A dilute three-dimensional Bose gas with two repulsive steps

Spinless bosons fill space, with ħ = mass = 1 and a pair potential v(r) that is 100 up to r = 0.2, 2.25 up to r = 1 and 0 beyond. We bound the ground-state energy per particle, e, in the thermodynamic limit, at the densities n = 0.0002, n = 2×10⁻⁸, n = 10⁻¹¹ and n = 5×10⁻¹⁹.

Bounds on e are rounded outwards (lower ones down, upper ones up), and the gaps between them come from the printed numbers. Each k² is rounded down.

Solve ∇²f = vf outwards, with sinh(κr)/r and cosh(κr)/r, κ = √v: κ = 10 gives f′/f = 5.373 at r = 0.2 and κ = 1.5 gives f′/f = 0.7182 at r = 1. Matching 1 − a/r gives the scattering length a = 0.7182/1.7182 = 0.4180. Energies marked * are in units of the dilute limit, 2πna. The mean field would give e* ≤ 2.418.

Dyson's lemma. If −∇²f + vf = k²f has f > 0 and f′ ≥ 0 up to R, then integrating along rays in the other particles' Voronoi cells gives H ≥ k²X/2, where X counts the particles with a neighbour within R. The others form a packing, so their share is at most √2/(nR³) (Hales), and e ≥ k²(1 − share)/2.

From above, take such an f with f′(b) just above 0, scaled to 1 from b on. Its product over pairs has e = (n/2)∫g(v − ½∇²ln f) (Jackson–Feenberg). The bracket is nonnegative, and as f ≤ 1 the pair distribution obeys g ≤ f²/(1 − h)², with h = n∫(1 − f²). So e ≤ e₂/(1 − h)², where e₂ = (n/2)∫(f′² + vf²).

Quantity | n = 0.0002 | n = 2×10⁻⁸ | n = 10⁻¹¹ | n = 5×10⁻¹⁹
na³ | 0.0000146 | 1.46×10⁻⁹ | 7.30×10⁻¹³ | 3.65×10⁻²⁰
R | 24 | 530 | 7000 | 1.9×10⁶
k² | 0.0000936 | 8.43×10⁻⁹ | 3.65×10⁻¹² | 1.82×10⁻¹⁹
packed share | 0.5115 | 0.475 | 0.412 | 0.412
e* ≥ | 0.0435 | 0.0421 | 0.0408 | 0.0407
b | 8 | 200 | 2000 | 600000
h | 0.0138 | 0.000843 | 0.0000422 | 1.89×10⁻⁷
e₂* | 1.0662 | 1.00251 | 1.0003 | 1.0000
e* ≤ | 1.0963 | 1.0043 | 1.0004 | 1.0001

Cells (Lieb–Yngvason). In Neumann cells of side ℓ, keep a share η of the kinetic energy, with gap Δ = ηπ²/(2ℓ²), and turn the rest into UX, with U = (1 − η)k²/2. In the constant state |0⟩ of p particles, let q be the chance that a pair is within R, and q₀ ≤ 1 its value without walls. Then ⟨X⟩ ≥ x = p(q/q₀)(1 − (1 − q₀)^(p−1)), and counting pairs gives ⟨X²⟩/⟨X⟩ ≤ w = min(p, p(p − 1)q[2 + (p − 2)(4q₀ + (p − 3)q)]/x). Since X ≥ X|0⟩⟨0|X/⟨X⟩, the cell's energy Eₚ is at least the smaller root of E² − (Δ + Uw)E + ΔUx, and E₁ = 0. If Eₚ ≥ μp − c up to a p at which Eₚ ≥ μp, superadditivity extends that to all p, and e ≥ μ − c/(nℓ³). The tables show a few p, and their x, w and Eₚ* use unrounded inputs.

n = 0.0002: ℓ = 22, R = 9.3, k² = 0.00169 and η = 0.32 give Δ* = 6.21, U* = 1.09 and q = 0.1866. Take μ* = 0.3122.
p | 2 | 4 | 6
x | 0.3732 | 1.605 | 3.010
w | 2.000 | 4.000 | 6.000
Eₚ* | 0.3136 | 1.157 | 1.877
Eₚ* − μ*p | −0.3108 | −0.0918 | 0.0038
The worst of all p ≤ 6 is p = 1, so e* ≥ 0.3122 − 0.3122/2.1296, which certifies 0.165.

n = 2×10⁻⁸: ℓ = 660, R = 130, k² = 5.74×10⁻⁷ and η = 0.22 give Δ* = 47.4, U* = 4.26 and q = 0.02538. Take μ* = 0.7768.
p | 2 | 5 | 11 | 16
x | 0.05076 | 0.4838 | 2.422 | 4.899
w | 2.000 | 2.661 | 5.740 | 10.46
Eₚ* | 0.1840 | 1.714 | 7.619 | 12.45
Eₚ* − μ*p | −1.3696 | −2.17 | −0.9258 | 0.0212
The worst of all p ≤ 16 is p = 5, so e* ≥ 0.7768 − 2.17/5.74992, which certifies 0.399.

n = 10⁻¹¹: ℓ = 12000, R = 1300, k² = 5.71×10⁻¹⁰ and η = 0.12 give Δ* = 157, U* = 9.57 and q = 0.004700. Take μ* = 1.2146.
p | 2 | 8 | 17 | 34 | 51
x | 0.009400 | 0.2590 | 1.229 | 4.848 | 10.55
w | 2.000 | 2.305 | 3.441 | 7.989 | 16.02
Eₚ* | 0.080172 | 2.1992 | 10.268 | 37.061 | 64.353
Eₚ* − μ*p | −2.349028 | −7.5176 | −10.3802 | −4.2354 | 2.4084
The worst of all p ≤ 51 is p = 17, so e* ≥ 1.2146 − 10.3802/17.28, which certifies 0.613.

n = 5×10⁻¹⁹: ℓ = 6.3×10⁶, R = 230000, k² = 1.03×10⁻¹⁶ and η = 0.03 give Δ* = 2840, U* = 38.0 and q = 0.0001956. Take μ* = 1.744.
p | 2 | 62 | 124 | 318 | 512
x | 0.0003911 | 0.7351 | 2.946 | 19.09 | 48.59
w | 2.000 | 2.758 | 5.048 | 22.43 | 55.99
Eₚ* | 0.01449 | 27.22 | 108.9 | 685.9 | 1523
Eₚ* − μ*p | −3.47351 | −80.908 | −107.356 | 131.308 | 630.072
The worst of all p ≤ 512 is p = 124, so e* ≥ 1.744 − 107.356/125.0235, which certifies 0.885.

Result | n = 0.0002 | n = 2×10⁻⁸ | n = 10⁻¹¹ | n = 5×10⁻¹⁹
e* ≥, cells reoptimized for Temple's Ux(Δ − Uw)/(Δ − Ux) | 0.140 | 0.372 | 0.603 | 0.884
best gap/upper bound | 85% | 60% | 39% | 12%